Free energy of a spin-1 Heisenberg cluster of seven sites

Quantum spins a, b, c, d, e, f, g of size 1 have H = ΣJ S·S′ = a·b + b·c + b·d + b·e + 2 (a·d + a·e + c·f + c·g). With ħ and Boltzmann's constant 1, bound F = −T ln Z at T = 4.

Bounds are rounded outwards (lower ones down, upper ones up), and the gaps between them come from the printed numbers.

There are 3⁷ = 2187 states. With X = S(S + 1) = 2, the means mₙ of Hⁿ over them are m₁ = 0, m₂ = ΣJ²XX′/3 = (4×2² + 4×4×2²)/3 = 80/3 and, with two triangles, abd and abe, m₃ = (2/3)ΣΠ(JX) − ΣJ³XX′/6 = (2/3)(2×16) − 144/6 = −8/3. Exact integer traces give the next ones as 16832/9, −2680/3, 5100400/27, −6541640/27.

Adding angular momenta, b·(a + c + d + e) ≥ −5, 2 a·(d + e) ≥ −6 and 2 c·(f + g) ≥ −6, so H ≥ −17. Parallel spins give the ceiling 12.

Z/2187 is the mean over the spectrum of φ(x) = exp(−(1/4)x), whose derivatives alternate in sign. A Gauss, Radau or Lobatto rule replaces the spectrum by a few weighted nodes with the same first K moments. It fixes none, one or both of those two ends as nodes, and the others are the roots of an orthogonal polynomial. By Hermite's remainder it overestimates Z if it has a node at −17, and otherwise underestimates it.
K = 2: Radau gives (80/947) φ(−17) + (867/947) φ(80/51) ≈ 5.922 + 0.619, so F ≥ −38.274.
   Radau gives (27/32) φ(−20/9) + (5/32) φ(12) ≈ 1.4706 + 0.0078, so F ≤ −32.324.
K = 3: Lobatto gives 0.0377934 φ(−17) + 0.8561 φ(−14/19) + 0.1061 φ(12) ≈ 2.650 + 1.029 + 0.005, so F ≥ −35.978.
   Gauss, from the roots of 30x² + 3x − 800, gives 0.495159 φ(−5.21422) + 0.50484 φ(5.1142) ≈ 1.82336 + 0.14057, so F ≤ −33.460.
K = 4: Radau, from the roots of 23457x² − 64143x − 521224, gives 0.01419 φ(−17) + 0.6056 φ(−3.541) + 0.3802 φ(6.275) ≈ 0.995 + 1.468 + 0.079, so F ≥ −34.493.
   Radau, from the roots of 2667x² + 12000x − 45046, gives 0.3150 φ(−6.935) + 0.6310 φ(2.436) + 0.05398 φ(12) ≈ 1.7835 + 0.3432 + 0.0027, so F ≤ −33.784.
K = 5: Lobatto, from the roots of x² + 1.824462x − 18.86117, gives 0.006876 φ(−17) + 0.42133 φ(−5.3499) + 0.5299 φ(3.525) + 0.04190 φ(12) ≈ 0.4820 + 1.6050 + 0.2195 + 0.0021, so F ≥ −34.108.
   Gauss, from the roots of x³ + 0.548132x² − 70.0785x − 11.9502, gives 0.17966 φ(−8.5661) + 0.6195 φ(−0.1704) + 0.2008 φ(8.188) ≈ 1.5293 + 0.6465 + 0.0259, so F ≤ −33.918.
K = 6: Radau, from the roots of x³ − 3.0617x² − 60.207x + 68.262, gives 0.003411 φ(−17) + 0.2714 φ(−6.974) + 0.5778 φ(1.095) + 0.1474 φ(8.941) ≈ 0.239 + 1.552 + 0.439 + 0.016, so F ≥ −33.998.
   Radau, from the roots of x³ + 6.70042x² − 42.3967x − 115.863, gives 0.105131 φ(−9.81691) + 0.5212 φ(−2.214) + 0.3446 φ(5.331) + 0.02908 φ(12) ≈ 1.2235 + 0.9065 + 0.0909 + 0.0014, so F ≤ −33.955.

Twenty traces took 3 s. Gaps are relative to −T ln 2187 − F, which is 3.21 at the last row's midpoint, and K = 11 is skipped.
K | F ≥ | F ≤ | gap
6 | −33.998 | −33.955 | 1.3%
7 | −33.9739 | −33.9651 | 0.27%
8 | −33.9690 | −33.9673 | 0.053%
9 | −33.96803 | −33.96775 | 0.0087%
10 | −33.967872 | −33.967830 | 0.0013%
12 | −33.96784437 | −33.96784361 | 2.4×10⁻⁵%
For the lower bound at K = 6, the bond-by-bond floor −24 gives −34.048, and the floor −14.47 from a certified diagonalization gives −33.986.

The susceptibility has χT = tr M²e^(−H/T)/Z, with M = ΣSᶻ. The same rules bound that trace, on the spectrum weighted by M², and it is divided by the opposite bound on Z. The mean of M² over all states is ΣX/3 = 14/3, that of M²H is (2/9)ΣJXX′ = 32/3, and higher powers of H give 3952/27, 784, 922384/81, 19306832/243. With K = 12:
T | F ≥ | F ≤ | χT ≥ | χT ≤
16 | −123.878 | −123.877 | 4.044 | 4.045
8 | −63.176 | −63.175 | 3.515 | 3.516
4 | −33.968 | −33.967 | 2.727 | 2.728
2 | −21.153 | −21.151 | 1.918 | 1.921
1 | −16.67 | −16.51 | 1.17 | 1.69